The saturation field of a Heisenberg magnet on an infinite decorated chain of five sites per cell

Site i has spin sᵢ and spin vector Sᵢ (ħ = 1). H is the sum of h over all shifts of the site numbers by multiples of 5. When −BΣᵢ Sᵢᶻ is added, the fully polarized state is a ground state exactly when B ≥ B*. Enclose B* for
  (a) h = 2S₁·S₃ + 2S₁·S₅ + 2S₁·S₆ + 2S₁·S₇ + S₂·S₄ + 2S₃·S₄ + 2S₅·S₆ + 2S₅·S₁₀, with spin 1/2 on sites 1, 4 and 5; 1 on sites 2 and 3
  (b) h = S₁·S₃ + S₁·S₅ + S₁·S₆ + S₁·S₇ + S₂·S₄ + S₃·S₄ + S₅·S₆ + S₅·S₁₀, with spin 3/2 on site 1; 1 on sites 2, 4 and 5; 2 on site 3
  (c) h = S₁·S₃ + S₁·S₅ + S₁·S₆ + S₁·S₇ + S₂·S₄ + S₃·S₄ + S₅·S₆ + S₅·S₁₀, with spin 3/2 on sites 1, 3 and 5; 1/2 on sites 2 and 4
  (d) h = S₁·S₃ + S₁·S₅ + S₁·S₆ + 3S₁·S₇ + 2S₂·S₄ + 2S₃·S₄ + S₅·S₆ + 3S₅·S₁₀, with spin 1 on sites 1, 3, 4 and 5; 1/2 on site 2

Bounds are rounded outwards (lower ones down, upper ones up). Percentages come from the rounded numbers as printed.

(a) Put nᵢ = sᵢ − Sᵢᶻ ≥ 0 and let J be the couplings. Counted from the polarized state, the energy is Σ Jnᵢnⱼ + Σ (B − Σⱼ Jsⱼ)nᵢ plus the transverse exchange. With |A|² = A†A, that exchange is the cross part of W/2, where
  W = (1/2)|S₁⁺ + 4S₃⁺|² + (1/2)|S₁⁺ + 4S₇⁺|² + |S₂⁺ + S₄⁺|² + (1/2)|S₃⁺ + 4S₄⁺|² + 2|S₅⁺ + S₁₀⁺|² + 2|S₁⁺ + S₅⁺ + S₆⁺|² + translates.
The rest of W is Σ κᵢSᵢ⁻Sᵢ⁺, and Sᵢ⁻Sᵢ⁺ = nᵢ(2sᵢ + 1 − nᵢ) ≤ 2sᵢnᵢ. Both W and Σ Jnᵢnⱼ are nonnegative and can be dropped. So no number of flips lowers the energy once B ≥ Σⱼ Jsⱼ + κᵢsᵢ at every site:
site | Σⱼ Jsⱼ | κᵢ | field
1 | 8 | 1/2 + 1/2 + 2 + 2 = 5 | 21/2
2 | 3/2 | 8 + 1 = 9 | 21/2
3 | 2 | 8 + 1/2 = 17/2 | 21/2
4 | 3 | 1 + 8 = 9 | 15/2
5 | 4 | 2 + 2 + 2 = 6 | 7
So B* ≤ 21/2.

One magnon, made by Σ uᵢSᵢ⁻, lowers the energy if B < Σ Jsᵢsⱼ(uᵢ − uⱼ)²/Σ sᵢuᵢ². With u = (8, 1, −1, 0, 0), changing sign from cell to cell,
  B* ≥ [2·9² + 8² + (1/2)·16² + (3/2)·1²]/[(1/2)·8² + 2·1²] = 711/68 ≥ 10.4558.

Hence 10.4558 ≤ B* ≤ 10.5, a gap of 0.42% of the lower bound.

(b) Now
  W = (1/4)|S₁⁺ + 4S₃⁺|² + (1/4)|S₁⁺ + 4S₇⁺|² + |S₂⁺ + S₄⁺|² + (1/4)|S₃⁺ + S₄⁺|² + (3/8)|S₃⁺ + 2S₄⁺|² + |S₅⁺ + S₁₀⁺|² + |S₁⁺ + S₅⁺ + S₆⁺|² + translates.
It is enough that B reach these fields:
site | Σⱼ Jsⱼ | κᵢ | field
1 | 8 | 1/4 + 1/4 + 1 + 1 = 5/2 | 47/4
2 | 5/2 | 4 + 1 = 5 | 15/2
3 | 5/2 | 4 + 1/4 + 3/8 = 37/8 | 47/4
4 | 3 | 1 + 1/4 + 3/2 = 11/4 | 23/4
5 | 5 | 1 + 1 + 1 = 3 | 8
So B* ≤ 47/4.

With u = (6, 1, −1, 0, 0), changing sign from cell to cell,
  B* ≥ [(9/2)·7² + 3·6² + (9/4)·12² + 3·1²]/[(3/2)·6² + 3·1²] = 23/2 = 11.5.

Hence 11.5 ≤ B* ≤ 11.75, a gap of 2.2% of the lower bound.

(c) Now
  W = (1/4)|S₁⁺ + 4S₃⁺|² + (1/4)|S₁⁺ + 4S₇⁺|² + |S₂⁺ + S₄⁺|² + |S₃⁺ + S₄⁺|² + |S₅⁺ + S₁₀⁺|² + |S₁⁺ + S₅⁺ + S₆⁺|² + translates.
It is enough that B reach these fields:
site | Σⱼ Jsⱼ | κᵢ | field
1 | 8 | 1/4 + 1/4 + 1 + 1 = 5/2 | 47/4
2 | 2 | 4 + 1 = 5 | 9/2
3 | 2 | 4 + 1 = 5 | 19/2
4 | 2 | 1 + 1 = 2 | 3
5 | 6 | 1 + 1 + 1 = 3 | 21/2
So B* ≤ 47/4.

With u = (6, 1, −1, 0, 0), changing sign from cell to cell,
  B* ≥ [3·7² + (9/2)·6² + (9/4)·12² + 1²]/[(3/2)·6² + 2·1²] = 317/28 ≥ 11.3214.

Hence 11.3214 ≤ B* ≤ 11.75, a gap of 3.8% of the lower bound.

(d) Now
  W = |S₁⁺ + S₃⁺|² + |S₁⁺ + S₆⁺|² + 3|S₁⁺ + S₇⁺|² + 2|S₂⁺ + S₄⁺|² + 2|S₃⁺ + S₄⁺|² + 2|S₅⁺ + S₁₀⁺|² + |S₅⁺ + S₆⁺ + S₁₀⁺|² + translates.
It is enough that B reach these fields:
site | Σⱼ Jsⱼ | κᵢ | field
1 | 13/2 | 1 + 1 + 1 + 3 + 1 = 7 | 27/2
2 | 5 | 3 + 2 = 5 | 15/2
3 | 3 | 1 + 2 = 3 | 6
4 | 3 | 2 + 2 = 4 | 7
5 | 8 | 2 + 2 + 1 + 1 = 6 | 14
So B* ≤ 14.

With u = (0, 0, 0, 0, 1), changing sign from cell to cell,
  B* ≥ [2·1² + 3·2²]/[1²] = 14. The bounds meet, so B* = 14.